Confining the equilibrium size of ¹A₁ in two electrons on four charges 1/2 (pair of crossed bonds R apart)

Two electrons move in the continuum around fixed point charges: the bonds X(1)–X(2) and X(3)–X(4) have length R and are perpendicular to each other and to the line between their midpoints, which are R apart. In atomic units Ĥ = h₁ + h₂ + 1/r₁₂ + C/R, with h = −∇²/2 − (1/2)/r_X(1) − (1/2)/r_X(2) − (1/2)/r_X(3) − (1/2)/r_X(4). Here C/R is the centres' exact repulsion, so C is 2·(1/4)/1 + 4·(1/4)/1.225 ≈ 1.316. The point group is D2d, with X(1) at (0.35, −0.35, −0.50)R, X(2) at (−0.35, 0.35, −0.50)R, X(3) at (0.35, 0.35, 0.50)R and X(4) at (−0.35, −0.35, 0.50)R. E(R) is the lowest level in ¹A₁ (totally symmetric). Where is its minimum, with the shape held fixed?

Bounds are rounded outwards (lower ones down, upper ones up), C is rounded down in the bound for small R, and each chord's constant term comes from its rounded slope. Gaps and percentages come from the printed numbers, and the gaps are rounded up.

At each size, h is replaced by certified lower bounds on its levels, and 1/r₁₂ by the smaller (Q r₁₂ Q)⁻¹ on a set Q of orbital pairs. That is Bazley's lower bound on E, and it also gives a ρ below the next level. A normalized ψ of K correlated Gaussians gives the upper bound λ, with residual r = (Ĥ − λ)ψ. For a shift c that makes Ĥ + c positive, (Ĥ − E)(Ĥ − ρ)/(Ĥ + c) ≥ 0. This weighted form of Temple's inequality puts E within the gap μ(ρ + c)/(ρ − λ) of λ, for a certified μ ≥ ⟨r|(Ĥ + c)⁻¹|r⟩, rounded up far enough to cover the rounding of λ. An uncertified scan with a small basis locates the well and guides the choice of sizes. At R = 1.7, where ρ = −0.311 and c = 1.896:

K | λ | weighted gap
8 | −0.59629 | 0.00149·1.585/0.28529 ≤ 0.00828
16 | −0.59679 | 0.000192·1.585/0.28579 ≤ 0.00107
32 | −0.596856 | 2.20×10⁻⁵·1.585/0.285856 ≤ 0.000122
64 | −0.5968640 | 2.22×10⁻⁶·1.585/0.2858640 ≤ 0.0000124
128 | −0.59686470 | 2.67×10⁻⁷·1.585/0.28586470 ≤ 0.00000149

The well's lowest upper bound is U = −0.59686470, at R = 1.7. Other sizes, each with its own c, can do with fewer Gaussians where they lie well above that:

R | Bazley | ρ | K | λ | weighted gap | best lower bound L | seconds
0.8 | −0.3519 | 0.126 | 8 | −0.3253 | 0.00180·2.881/0.4513 ≤ 0.0115 | −0.3368 | 6.9
1.4 | −0.5995 | −0.256 | 16 | −0.58388 | 0.000231·1.814/0.32788 ≤ 0.00128 | −0.58516 | 7.8
1.63 | −0.6102 | −0.302 | 64 | −0.5963153 | 2.66×10⁻⁶·1.621/0.2943153 ≤ 0.0000147 | −0.5963300 | 21
1.683 | −0.6102 | −0.309 | 128 | −0.59683439 | 3.09×10⁻⁷·1.599/0.28783439 ≤ 0.00000172 | −0.59683611 | 55
1.695 | −0.6101 | −0.311 | 128 | −0.59686220 | 3.31×10⁻⁷·1.583/0.28586220 ≤ 0.00000184 | −0.59686404 | 48
1.7 | −0.6100 | −0.311 | 128 | −0.59686470 | 2.67×10⁻⁷·1.585/0.28586470 ≤ 0.00000149 | −0.59686619 | 53
1.705 | −0.6099 | −0.312 | 128 | −0.59686193 | 2.68×10⁻⁷·1.586/0.28486193 ≤ 0.00000150 | −0.59686343 | 59
1.72 | −0.6097 | −0.313 | 128 | −0.59682286 | 2.74×10⁻⁷·1.572/0.28382286 ≤ 0.00000152 | −0.59682438 | 54
1.79 | −0.6083 | −0.321 | 64 | −0.5960792 | 2.90×10⁻⁶·1.514/0.2750792 ≤ 0.0000160 | −0.5960952 | 16
2.15 | −0.5913 | −0.344 | 16 | −0.58236 | 0.000190·1.334/0.23836 ≤ 0.00107 | −0.58343 | 5.4
4.5 | −0.4473 | −0.350 | 8 | −0.4443 | 0.00172·0.698/0.0943 ≤ 0.0128 | −0.4473 | 4.5
9.5 | −0.3203 | −0.287 | 8 | −0.3189 | 0.00125·0.715/0.0319 ≤ 0.0281 | −0.3203 | 4.5

Scaling lengths by R turns R²Ĥ into a kinetic energy plus R times a fixed potential, so R²E is concave and lies above its chords. Between sizes a and b, R²(E − U) is therefore at least its own chord less |U|(R − a)(b − R). Give each size with L > U the reach w = R√((L − U)/|U|), rounded down. By Cauchy–Schwarz, E stays above U between two sizes whose reaches add up to more than the step between them:

R | L − U | w | w + next w, against the step
0.8 | 0.26006470 | 0.528 | 0.724 > 0.6
1.4 | 0.01170470 | 0.196 | 0.2447 > 0.23
1.63 | 0.00053470 | 0.0487 | 0.0603 > 0.053
1.683 | 0.00002859 | 0.0116 | 0.01338 > 0.012
1.695 | 0.00000066 | 0.00178 | —
1.7 | −0.00000149 | no reach | —
1.705 | 0.00000127 | 0.00248 | 0.01658 > 0.015
1.72 | 0.00004032 | 0.0141 | 0.0783 > 0.07
1.79 | 0.00076950 | 0.0642 | 0.3862 > 0.36
2.15 | 0.01343470 | 0.322 | 2.572 > 2.35
4.5 | 0.14956470 | 2.25 | 8.71 > 5
9.5 | 0.27656470 | 6.46 | —

For small R, uniting the centres and dropping the electrons' repulsion (1s², charge 2) gives E ≥ −4 + 1.3164/R, which is at least 0.38 up to R = 0.3. Its reach there is 0.383, and 0.911 > 0.5 joins it to R = 0.8. For large R, the lowest level of h is above −0.2811 at R = 9.5 and never falls on stretching (Lieb and Simon), so from there on E ≥ −0.5622 > U. Over all R, then, E is lowest between R = 1.695 and 1.705 (±0.29%). The chords there, rounded down to R²E ≥ 1.72197011 − 2.02759612R and 1.72728870 − 2.03072470R, keep E above −0.5968667 and −0.5968665, so that minimum is in [−0.5968667, −0.59686470]. The minimum is between 0.34686470 and 0.3468667 below separated centres with one 1s electron on a charge 1/2 and one 1s electron on another charge 1/2 (−1/8 − 1/8 = −0.25), a depth known to ±0.00029%. Other ways of breaking up, or of changing shape, may lie lower. Bazley's bounds alone first exceed U at R = 0.8 and 2.15, going outwards.